A sum of squares for ten Majorana fermions with seven couplings

The γᵢ are Hermitian, with γᵢγⱼ + γⱼγᵢ = 2δᵢⱼ, and act on 32 states, of both fermion parities. A string is a Hermitian product such as iγ₁γ₂, and squares to 1. Enclose the lowest eigenvalue E₀ of
  (a) H = 4iγ₆γ₇ − 4iγ₇γ₁₀ + 2γ₁γ₂γ₃γ₅ − 2γ₁γ₂γ₃γ₆ − 4γ₁γ₅γ₆γ₇ − 2γ₃γ₅γ₉γ₁₀ + 3γ₄γ₈γ₉γ₁₀
  (b) H = iγ₆γ₇ + iγ₇γ₁₀ + γ₁γ₂γ₃γ₅ + γ₁γ₂γ₃γ₆ − γ₁γ₅γ₆γ₇ − γ₃γ₅γ₉γ₁₀ − γ₄γ₈γ₉γ₁₀

Bounds are rounded outwards (lower ones down, upper ones up). Unless stated otherwise, percentages come from the rounded numbers as printed.

(a) Giving each term its own lowest eigenvalue, E₀ ≥ −21. The aim is to write the energy as a constant plus squares A†A, whose means cannot be negative. Take
  A₁ = 6 − 8iγ₁γ₅ + 3iγ₁γ₂γ₃γ₇ − 3γ₁γ₃γ₆γ₇γ₉γ₁₀
    A₁†A₁ = 118 − 96iγ₁γ₅ − 48γ₂γ₃γ₅γ₇ + 48iγ₃γ₅γ₆γ₇γ₉γ₁₀
  A₂ = 3iγ₇γ₁₀ − γ₁γ₂γ₃γ₆ + 3iγ₄γ₇γ₈γ₉
    A₂†A₂ = 19 − 6iγ₁γ₂γ₃γ₆γ₇γ₁₀ + 18γ₄γ₈γ₉γ₁₀
  A₃ = 5 + 2iγ₆γ₇ − 2iγ₇γ₁₀ − γ₁γ₂γ₃γ₆ − 2γ₁γ₅γ₆γ₇ − γ₃γ₅γ₉γ₁₀
    A₃² = 39 + 20iγ₆γ₇ − 20iγ₇γ₁₀ − 10γ₁γ₂γ₃γ₆ − 20γ₁γ₅γ₆γ₇ − 10γ₃γ₅γ₉γ₁₀ + 8iγ₁γ₅ − 4iγ₃γ₅γ₆γ₇γ₉γ₁₀ + 4iγ₁γ₂γ₃γ₆γ₇γ₁₀ + 4γ₂γ₃γ₅γ₇
Let W = A₁†A₁ + 8A₂†A₂ + 12A₃², and compare it with the energy term by term:
operator | coefficient in W | in 60H
iγ₆γ₇ | 12·20 = 240 | 240
iγ₇γ₁₀ | 12·(−20) = −240 | −240
γ₁γ₂γ₃γ₅ | 0 | 120
γ₁γ₂γ₃γ₆ | 12·(−10) = −120 | −120
γ₁γ₅γ₆γ₇ | 12·(−20) = −240 | −240
γ₃γ₅γ₉γ₁₀ | 12·(−10) = −120 | −120
γ₄γ₈γ₉γ₁₀ | 8·18 = 144 | 180
iγ₁γ₅ | −96 + 12·8 = 0 | 0
γ₂γ₃γ₅γ₇ | −48 + 12·4 = 0 | 0
iγ₃γ₅γ₆γ₇γ₉γ₁₀ | 48 + 12·(−4) = 0 | 0
iγ₁γ₂γ₃γ₆γ₇γ₁₀ | 8·(−6) + 12·4 = 0 | 0
1 | 118 + 8·19 + 12·39 = 738 | 0
So 60H = W − 738 + 120γ₁γ₂γ₃γ₅ + 36γ₄γ₈γ₉γ₁₀. As ⟨W⟩ ≥ 0 and no string's mean exceeds 1 in size, E₀ ≥ (−738 − 120 − 36)/60 = −149/10 = −14.9.

For an upper bound, start from the uniform mixture with iγ₂γ₃ = iγ₁γ₅ = 1, iγ₆γ₇ = γ₄γ₈γ₉γ₁₀ = −1. With c = cos θ and s = sin θ, U = exp(iθG/2) has U†PU = cP + i·sPG if P anticommutes with G. Apply U in turn for
  G = iγ₆γ₁₀, c₁ = 12/13, s₁ = 5/13
  G = iγ₁γ₃γ₆γ₇γ₉γ₁₀, c₂ = 15/17, s₂ = −8/17
  G = iγ₅γ₆, c₃ = 24/25, s₃ = −7/25
Only products of the fixed strings have nonzero means in the starting state, so ⟨iγ₆γ₇⟩ = −c₁c₃ = −288/325, ⟨iγ₇γ₁₀⟩ = s₁ = 5/13, ⟨γ₁γ₂γ₃γ₅⟩ = −c₃ = −24/25, ⟨γ₁γ₂γ₃γ₆⟩ = −s₃ = 7/25, ⟨γ₁γ₅γ₆γ₇⟩ = c₁c₂ = 180/221, ⟨γ₃γ₅γ₉γ₁₀⟩ = −c₁s₂c₃ = 2304/5525, ⟨γ₄γ₈γ₉γ₁₀⟩ = −c₁ = −12/13. This gives ⟨H⟩ = 4·(−288/325) − 4·(5/13) + 2·(−24/25) − 2·(7/25) − 4·(180/221) − 2·(2304/5525) + 3·(−12/13) ≤ −14.4242.

Hence −14.9 ≤ E₀ ≤ −14.4242, a gap of 3.3% of the trial energy's depth below the spectrum's mean (at 0). Numerically (uncertified) E₀ ≈ −14.4718, so the lower bound has 90% of the slack. Of the unrounded lower bound's slack in the ground state, in shares rounded to add up, the squares in turn hold 10%, 37%, 19%, and the leftover terms 34%.

(b) Term by term, E₀ ≥ −7. Take
  A₁ = 3 + 3γ₁γ₂γ₃γ₆ − γ₁γ₅γ₆γ₇ − γ₃γ₅γ₉γ₁₀ − 3γ₅γ₆
    A₁†A₁ = 29 + 18γ₁γ₂γ₃γ₆ − 6γ₁γ₅γ₆γ₇ − 6γ₃γ₅γ₉γ₁₀ − 6γ₂γ₃γ₅γ₇ + 18γ₁γ₂γ₃γ₅ + 6γ₃γ₆γ₉γ₁₀
  A₂ = 3iγ₆γ₇ + 3γ₄γ₈γ₉γ₁₀ + γ₂γ₃γ₅γ₇
    A₂² = 19 + 18iγ₄γ₆γ₇γ₈γ₉γ₁₀ + 6γ₂γ₃γ₄γ₅γ₇γ₈γ₉γ₁₀
  A₃ = 2 − 3γ₃γ₅γ₉γ₁₀ + γ₅γ₆ − iγ₃γ₅γ₇γ₉ + 2γ₁γ₃γ₆γ₇γ₉γ₁₀
    A₃†A₃ = 19 − 12γ₃γ₅γ₉γ₁₀ − 6γ₃γ₆γ₉γ₁₀ + 6iγ₇γ₁₀ − 12γ₁γ₅γ₆γ₇
  A₄ = 6 + 3iγ₆γ₇ + 2iγ₇γ₁₀ − 3γ₄γ₈γ₉γ₁₀ + γ₂γ₃γ₅γ₇
    A₄² = 59 + 36iγ₆γ₇ + 24iγ₇γ₁₀ − 36γ₄γ₈γ₉γ₁₀ + 12γ₂γ₃γ₅γ₇ − 18iγ₄γ₆γ₇γ₈γ₉γ₁₀ − 6γ₂γ₃γ₄γ₅γ₇γ₈γ₉γ₁₀
Let W = 2A₁†A₁ + A₂² + 2A₃†A₃ + A₄²:
operator | in W | in 36H
iγ₆γ₇ | 36 | 36
iγ₇γ₁₀ | 2·6 + 24 = 36 | 36
γ₁γ₂γ₃γ₅ | 2·18 = 36 | 36
γ₁γ₂γ₃γ₆ | 2·18 = 36 | 36
γ₁γ₅γ₆γ₇ | 2·(−6) + 2·(−12) = −36 | −36
γ₃γ₅γ₉γ₁₀ | 2·(−6) + 2·(−12) = −36 | −36
γ₄γ₈γ₉γ₁₀ | −36 | −36
γ₂γ₃γ₅γ₇ | 2·(−6) + 12 = 0 | 0
γ₃γ₆γ₉γ₁₀ | 2·6 + 2·(−6) = 0 | 0
iγ₄γ₆γ₇γ₈γ₉γ₁₀ | 18 − 18 = 0 | 0
γ₂γ₃γ₄γ₅γ₇γ₈γ₉γ₁₀ | 6 − 6 = 0 | 0
1 | 2·29 + 19 + 2·19 + 59 = 174 | 0
So 36H = W − 174. As ⟨W⟩ ≥ 0, E₀ ≥ −29/6 ≥ −4.8334.

For an upper bound, start from the uniform mixture with iγ₂γ₃ = iγ₁γ₅ = γ₄γ₈γ₉γ₁₀ = 1, iγ₆γ₇ = −1. Apply U in turn for
  G = iγ₁γ₃γ₆γ₇γ₉γ₁₀, c₁ = 21/29, s₁ = −20/29
  G = iγ₅γ₆, c₂ = 12/13, s₂ = 5/13
  G = γ₄γ₇γ₈γ₉, c₃ = 24/25, s₃ = −7/25
Then ⟨iγ₆γ₇⟩ = −c₂c₃ = −288/325, ⟨iγ₇γ₁₀⟩ = s₃ = −7/25, ⟨γ₁γ₂γ₃γ₅⟩ = −c₂ = −12/13, ⟨γ₁γ₂γ₃γ₆⟩ = −s₂ = −5/13, ⟨γ₁γ₅γ₆γ₇⟩ = c₁c₃ = 504/725, ⟨γ₃γ₅γ₉γ₁₀⟩ = −s₁c₂c₃ = 1152/1885, ⟨γ₄γ₈γ₉γ₁₀⟩ = c₃ = 24/25. This gives ⟨H⟩ = −288/325 − 7/25 − 12/13 − 5/13 − 504/725 − 1152/1885 − 24/25 ≤ −4.7401.

Hence −4.8334 ≤ E₀ ≤ −4.7401, a gap of 2.0% of the trial energy's depth below the spectrum's mean (at 0). Numerically E₀ ≈ −4.7588, so the lower bound has 80% of the slack. The squares hold 43%, 18%, 20%, 19%.